Two electrons on a ring, between two solvable couplings

Two spin-polarized electrons on a ring have H = ½(p₁² + p₂²) + V, with V = 2/r along the chord r, for unit radius. For a radius of 2 bohr the energy is E/4 hartree. E is the lowest level with total angular momentum 0.

Bounds are rounded outwards (lower ones down, upper ones up), and λ's fraction of the way between the solvable couplings is rounded down. Relative errors come from the printed numbers.

Write the state as f(r) times the free state with momenta −1 and 1. On f, H = 1 + K + V, and means ⟨…⟩ have the weight r²(4 − r²)^(1/2) on [0, 2]. Here Krᵏ = ¼k(k + 4) rᵏ − k(k + 1) rᵏ⁻². With V = λ/r and ε = E − 1, f = Σcₖrᵏ needs k(k + 1)cₖ = λcₖ₋₁ + [¼(k − 2)(k + 2) − ε]cₖ₋₂, with c₀ = 1.

To end at degree 1 the series needs ε = 5/4, and then c₁ = (1/2)λ and c₂ = −5/24 + (1/12)λ². The largest zero of c₂, λ² = 5/2, λ ≈ 1.58114, gives the nodeless ground state f ≈ 1 + 0.7906r.

To end at degree 2 the series needs ε = 3, and then c₁ = (1/2)λ, c₂ = −1/2 + (1/12)λ² and c₃ = −(11/96)λ + (1/144)λ³. The largest zero of c₃, λ² = 33/2, λ ≈ 4.06202, gives likewise f ≈ 1 + 2.031r + 0.8750r².

ε(λ) is concave, being a minimum of linear functions, and λ = 2 lies at least 0.16883 of the way from 1.58114 to 4.06202, so ε ≥ 5/4 + 0.16883 × 7/4 ≥ 1.545. The two exact states, used as trial states, give the tangents 5/4 + 0.41886 × 0.74562 ≤ 1.5624 and 3 − 2.06202 × 0.67541 ≤ 1.6073, whose slopes are their means of 1/r.

At λ = 2 itself, take ε = 1.437, the best from a scan, and stop at degree 2, working with exact coefficients and rounding only for display:
f ≈ 1 + r + 0.093833r²
(K + V − 1.437)f ≈ 0.0006667r + 0.1467r².
Both are positive, so Barta gives ε ≥ 1.437.
With 2 and degree 1:
f ≈ 1 + r
(K + V − 2)f ≈ −0.7500r.
Their signs differ everywhere, so the mean energy is lower and ε ≤ 2.

⟨Krᵏ⟩ = 0 and ⟨r⟩ = μ = (64/15)/π ≈ 1.358122 give ⟨r²⟩ = 2, ⟨r³⟩ = (16/7)μ and ⟨r⁴⟩ = 5. So Barta's unrounded f has ⟨f²⟩ ≈ 6.7182, mean 1.437 + 0.122034 and variance 0.00121. The second level is 3 at λ = 0, and it rises with λ, so Temple subtracts 0.00121/(3 − 1.559034).

Against the estimate ε ≈ 1.55868700 from 14 powers:
method | ε | relative error
chord | ≥ 1.545 | 0.88%
series of degree 2 | ≥ 1.437 | 7.8%
Temple | ≥ 1.55819 | 0.032%
better tangent | ≤ 1.5624 | 0.24%
series of degree 1 | ≤ 2 | 28%
mean of Barta's f | ≤ 1.55904 | 0.023%
Hence 2.55819 ≤ E ≤ 2.55904.